Magnetization curves of an Ising model on the spinel cation lattice, with J₁, J₂ and J₃

The infinite spinel cation lattice has sites (1,1,−3), (3,−1,−1) of type A and (0,0,0), (2,2,0), (2,0,2), (0,2,2) of type B, repeated with periods (4,4,0), (4,0,4) and (0,4,4), with metric R² = x² + y² + z². Each site has a spin σ = ±1, and H = Σ J σᵢσⱼ, counting each pair once, with couplings labelled by symmetry class.

class | R² | example | pairs per site
1 | 8 | (0,0,0) to (2,2,0), B–B | 2
2 | 11 | (−3,1,1) to (0,0,0), A–B | 4
3 | 12 | (−1,3,−1) to (−3,1,1), A–A | 2/3

Bound the least energy per site E₀ at each magnetization M from 0 to 1, for (J₁, J₂, J₃) = (−6, 5, 2), (4, 4, −1), (6, 1, −4), (4, 3, −3) and (5, 1, 5).

With spatial averages M = ⟨σ⟩ and C = ⟨σᵢσⱼ⟩, the energy per site is E = 2J₁C₁ + 4J₂C₂ + (2/3)J₃C₃. An inequality that holds in every state of a small cluster can be averaged over all the cluster's symmetry images. That makes it a linear constraint on these moments in any configuration, periodic or not. Below, a, b, c, … are the values on a cluster's sites, in order, and brackets give the classes of their pairs. Coexisting domains of two structures attain the chord between their points (M, E). Kanamori's method proves a chord to be E₀ by writing E minus the chord as a sum of nonnegative terms. Overall M = (M_A + 2M_B)/3.

For (−6, 5, 2), E = −12C₁ + 20C₂ + (4/3)C₃. A search of periodic cells suggests these structures, with moments (M_A, M_B, C₁, C₂, C₃):
I: σ = +1 on type A and σ = −1 on type B; (1, −1, 1, −1, 1); M = −1/3, E = −92/3
II: σ = −1 on type A and σ = +1 on type B; (−1, 1, 1, −1, 1); M = 1/3, E = −92/3
III: σ = −1 only where x ≡ 3 mod 4 (6-site cell); (0, 1, 1, 0, −1); M = 2/3, E = −40/3
IV: σ = +1 everywhere; (1, 1, 1, 1, 1); M = 1, E = 28/3

On the triangle a (−1,3,−1), b (0,0,0), c (−3,1,1) [types ABA; ab, bc in class 2; ac in 3], ⟨(a+b+c)²⟩ = 3 + 4C₂ + 2C₃ ≥ 1, as the sum is odd, so L₁ = 1 + 2C₂ + C₃ ≥ 0.
Chord I–II is exact, as E + 92/3 = (4/3)L₁ + 12(1 − C₁) + (52/3)(1 + C₂) ≥ 0.
On (0,0,0), (−3,1,1) [types BA; in class 2], L₂ = ⟨(1−a)(1−b)⟩ = 1 − M_A − M_B + C₂ ≥ 0.
Chord II–III is exact, as E − (52M − 48) = (4/3)L₁ + (52/3)L₂ + (52/3)(1 − M_B) + 12(1 − C₁) ≥ 0.
On (−1,3,−1), (−3,1,1) [types AA; in class 3], L₃ = ⟨(1−a)(1−b)⟩ = 1 − 2M_A + C₃ ≥ 0.
Chord III–IV is exact, as E − (68M − 176/3) = 20L₂ + (4/3)L₃ + (76/3)(1 − M_B) + 12(1 − C₁) ≥ 0.

So in a field, with energy E − hM, M = 1/3 for 0 < h < 52, M = 2/3 for 52 < h < 68 and M = 1 for h > 68. A linear program at fixed M also bounds E₀, starting from the range that the one-site moments leave each term alone (Fréchet's inequalities). At the M of II and III these already give E₀ ≥ −92/3 and −40/3, which they attain. The L add nothing there.

For (4, 4, −1), E = 8C₁ + 16C₂ − (2/3)C₃. The candidates are:
I: M = −1/3, E = −26/3
II: M = 1/3, E = −26/3
IV: M = 1, E = 70/3

On the triangle a (0,0,0), b (−3,1,1), c (0,2,2) [types BAB; ac in 1; ab, bc in 2], (a+b+c)² ≥ 1 gives L₄ = 1 + C₁ + 2C₂ ≥ 0.
Chord I–II is exact, as E + 26/3 = 8L₄ + (2/3)(1 − C₃) ≥ 0.
On (0,0,0), (2,2,0) [types BB; in class 1], L₅ = ⟨(1−a)(1−b)⟩ = 1 − 2M_B + C₁ ≥ 0.
Chord II–IV is exact, as E − (48M − 74/3) = 16L₂ + 8L₅ + (2/3)(1 − C₃) ≥ 0.
So M = 1/3 for 0 < h < 48 and M = 1 for h > 48.

For (6, 1, −4), E = 12C₁ + 4C₂ − (8/3)C₃. The candidates are:
V: σ = +1 only where x ≡ 0 mod 4 (6-site cell); (−1, 0, −1/3, 0, 1); M = −1/3, E = −20/3
VI: σ = −1 only where z ≡ 0 mod 4 (6-site cell); (1, 0, −1/3, 0, 1); M = 1/3, E = −20/3
VII: σ = −1 only where x + y + z ≡ 0 mod 8 (6-site cell); (1, 1/2, 0, 1/2, 1); M = 2/3, E = −2/3
IV: M = 1, E = 40/3

On (0,0,0), (2,2,0), (2,0,2) [types BBB; all pairs in class 1], (a+b+c)² ≥ 1 gives L₆ = 1 + 3C₁ ≥ 0.
On a (−1,3,−1), b (0,0,0), c (2,2,0), d (−3,1,1), e (2,0,2), f (0,2,2) [types ABBABB], add these lines, whose means follow the arrows:
  bc + be + bf + ce + cf + ef → 6C₁
  2ac + ab + af → 4C₂
  −2ad → −2C₃
  de − cd → 0, in a further class 5, with R² = 27
Over 2⁶ states the least sum is −4, so L₇ = 2 + 3C₁ + 2C₂ − C₃ ≥ 0.
Chord V–VI is exact, as E + 20/3 = 2L₆ + 2L₇ + (2/3)(1 − C₃) ≥ 0.
On the regular tetrahedron a (0,0,0), b (2,2,0), c (2,0,2), d (0,2,2) [types BBBB; all pairs in class 1], ⟨(a+b+c+d−1)²⟩ = 5 − 8M_B + 12C₁ ≥ 1, so L₈ = 1 − 2M_B + 3C₁ ≥ 0.
Chord VI–VII is exact, as E − (18M − 38/3) = 4L₂ + 4L₈ + 2(1 − M_A) + (8/3)(1 − C₃) ≥ 0.
Chord VII–IV is exact, as E − (42M − 86/3) = 4L₂ + 12L₅ + 10(1 − M_A) + (8/3)(1 − C₃) ≥ 0.
So M = 1/3 for 0 < h < 18, M = 2/3 for 18 < h < 42 and M = 1 for h > 42.

For (4, 3, −3), E = 8C₁ + 12C₂ − 2C₃. The candidates are:
VIII: σ = −1 only where x − y + z ≡ 0 mod 8 (6-site cell); (1, −1/2, 0, −1/2, 1); M = 0, E = −8
II: M = 1/3, E = −6
VII: M = 2/3, E = 4
IV: M = 1, E = 18

On a (3,−1,−1), b (−1,3,−1), c (0,0,0), d (2,2,0), e (−3,1,1), f (2,0,2), g (0,2,2), k (−1,−1,3), l (3,3,3) [types AABBABBAA], add:
  −2(a + b + k + l) → −8M_A
  −4(c + d + f + g) → −16M_B
  4(cd + cf + cg + df + dg + fg) → 24C₁
  4(bd + fk) + 3(bc + bg + ck + gk) + 2(ac + ad + af + dl + fl + gl) → 32C₂
  −2(be + ek) → −4C₃
Over 2⁹ states the least sum is −20, so L₉ = 5 − 2M_A − 4M_B + 6C₁ + 8C₂ − C₃ ≥ 0.
Chord VIII–II is exact, as E − (6M − 8) = 2L₄ + L₉ + (1 − C₃) ≥ 0.
On the sites of L₇, add:
  −2a → −2M_A
  −2(b + c + e + f) → −8M_B
  bc + be + bf + ce + cf + ef → 6C₁
  2ac + ab + af → 4C₂
  −2ad → −2C₃
  de − cd → 0, in class 5
Over 2⁶ states the least sum is −6, so L₁₀ = 3 − M_A − 4M_B + 3C₁ + 2C₂ − C₃ ≥ 0.
Chord II–VII is exact, as E − (30M − 16) = 8L₂ + 2L₅ + 2L₁₀ ≥ 0.
Chord VII–IV is exact, as E − (42M − 24) = 12L₂ + 8L₅ + 2(1 − M_A) + 2(1 − C₃) ≥ 0.
So M = 0 for 0 < h < 6, M = 1/3 for 6 < h < 30, M = 2/3 for 30 < h < 42 and M = 1 for h > 42. At M = 0 the linear program's bound, with Fréchet's inequalities always kept, drops from −8 to −26/3 without L₄. No other single L matters there.

For (5, 1, 5), E = 10C₁ + 4C₂ + (10/3)C₃. The candidates are:
IX: σ = −1 only where y ≡ 0, 1 mod 4 (6-site cell); (0, 0, −1/3, 0, −1); M = 0, E = −20/3
X: σ = −1 only where x + y − z ≡ 4, 5 mod 8 (6-site cell); (0, 1/2, 0, 0, −1); M = 1/3, E = −10/3
XI: σ = −1 only where 5x + 3y + z ≡ 0, 21 mod 24 (18-site cell); (2/3, 1/2, 0, 2/9, 1/3); M = 5/9, E = 2
XII: σ = −1 only at (1,1,−3), (6,0,−2), (−2,−2,0), (4,4,0), (−2,6,0), (4,−2,2), (0,2,2), (−2,0,6), with periods (8,−4,4), (4,8,−4), (−4,4,8) (42-site cell); (6/7, 1/2, 0, 5/14, 5/7); M = 13/21, E = 80/21
VII: M = 2/3, E = 16/3
IV: M = 1, E = 52/3

On a (1,1,−3), b (3,−1,−1), c (−1,3,−1), d (0,0,0), e (2,2,0), f (1,−3,1), g (−3,1,1), k (2,0,2), l (0,2,2), m (−1,−1,3) [types AAABBAABBA], add:
  −2(a + b + c + f + g + m) → −12M_A
  −2(d + e + k + l) → −8M_B
  2(de + dk + dl + ek + el + kl) → 12C₁
  4(ae + fk + gl) + 2(ad + bd + be + bk + cd + ce + cl + df + dg + dm + km + lm) → 36C₂
  3(ab + ac + bf + cg + fm + gm) → 18C₃
  bc + bm + cm − (af + ag + fg) → 0, in a further class 6, with R² = 32
Over 2¹⁰ states the least sum is −22, so L₁₁ = 11 − 6M_A − 4M_B + 6C₁ + 18C₂ + 9C₃ ≥ 0.
Chord IX–X is exact, as E − (10M − 20/3) = L₁ + (4/3)L₃ + (28/9)L₈ + (1/9)L₁₁ ≥ 0.
On the sites of L₇, add:
  −2d − 4a → −6M_A
  −2e − 4(b + c + f) → −14M_B
  2(bc + bf + cf) + be + ce + ef → 9C₁
  2(ab + ac + af) + bd + df → 8C₂
  2ad → 2C₃
  cd − de → 0, in class 5
Over 2⁶ states the least sum is −9, so L₁₂ = 9 − 6M_A − 14M_B + 9C₁ + 8C₂ + 2C₃ ≥ 0.
On a (−2,0,−2), b (3,−1,−1), c (−1,3,−1), d (−2,−2,0), e (0,0,0), f (2,2,0), g (1,−3,1), k (−3,1,1), l (2,0,2), m (0,2,2), o (−1,−1,3) [types BAABBBAABBA], add:
  −(b + g) − 3(c + k) − 6o → −14M_A
  −2a − 3d − 4(l + m) − 5f − 6e → −24M_B
  2(ef + el + em + fl + fm + lm) + ad + ae + de → 15C₁
  2(eo + lo + mo) + ac + ak + bf + ce + cf + dk + do + ek → 14C₂
  bg + ck + go + ko → 4C₃
  cd − ab → 0, in class 5
  fo − ag → 0, in a further class 5′, with R² = 27
Over 2¹¹ states the least sum is −17, so L₁₃ = 17 − 14M_A − 24M_B + 15C₁ + 14C₂ + 4C₃ ≥ 0.
Chord X–XI is not proved: E − (24M − 172/15) = (34/15)L₃ + 4L₅ + (8/15)L₈ + (4/15)L₁₂ + (2/15)L₁₃ ≥ 0 falls 2/15 short, at moments (2/5, 1/2, 0, 1/10, −1/5) for which no structure was found.
On the sites of L₁₃, add:
  −b − 3(c + g) − 4k − 6o → −17M_A
  −a − 3(d + f) − 4l − 6(e + m) → −23M_B
  2em + ad + de + ef + el + fl + fm + lm → 9C₁
  2(eo + mo) + ac + ak + bf + bl + ce + cm + dk + do + eg + ek + gl + km + lo → 17C₂
  bg + ck + go + ko → 4C₃
  dm − af → 0, in a further class 4, with R² = 24
  cd + fg + gm − bd − 2ab → 0, in class 5
  fo − ag → 0, in class 5′
  co − bc → 0, in class 6
Over 2¹¹ states the least sum is −18, so L₁₄ = 18 − 17M_A − 23M_B + 9C₁ + 17C₂ + 4C₃ ≥ 0.
On a cluster of 11 sites, optimized weights (not listed), checked on all 2¹¹ states, give L₁₅ = 49 − 38M_A − 66M_B + 45C₁ + 36C₂ + 6C₃ ≥ 0.
Chord XI–XII is not proved: E − ((57/2)M − 1253/90) = (41/90)L₂ + (241/90)L₃ + (25/4)L₅ + (1/18)L₁₄ + (13/180)L₁₅ ≥ 0 falls 4/45 short, at moments (11/15, 23/45, 1/45, 11/45, 7/15) for which no structure was found.
Chord XII–VII is exact, as E − (32M − 16) = 4L₂ + (10/3)L₃ + 8L₅ + (2/3)L₈ ≥ 0.
Chord VII–IV is exact, as E − (36M − 56/3) = 4L₂ + (10/3)L₃ + 10L₅ + (4/3)(1 − M_A) ≥ 0.
So M = 0 for 0 < h < 10, M = 2/3 for 32 < h < 36 and M = 1 for h > 36. This leaves out the structures next to an unproved chord.

The searches whose results were kept took 2 s.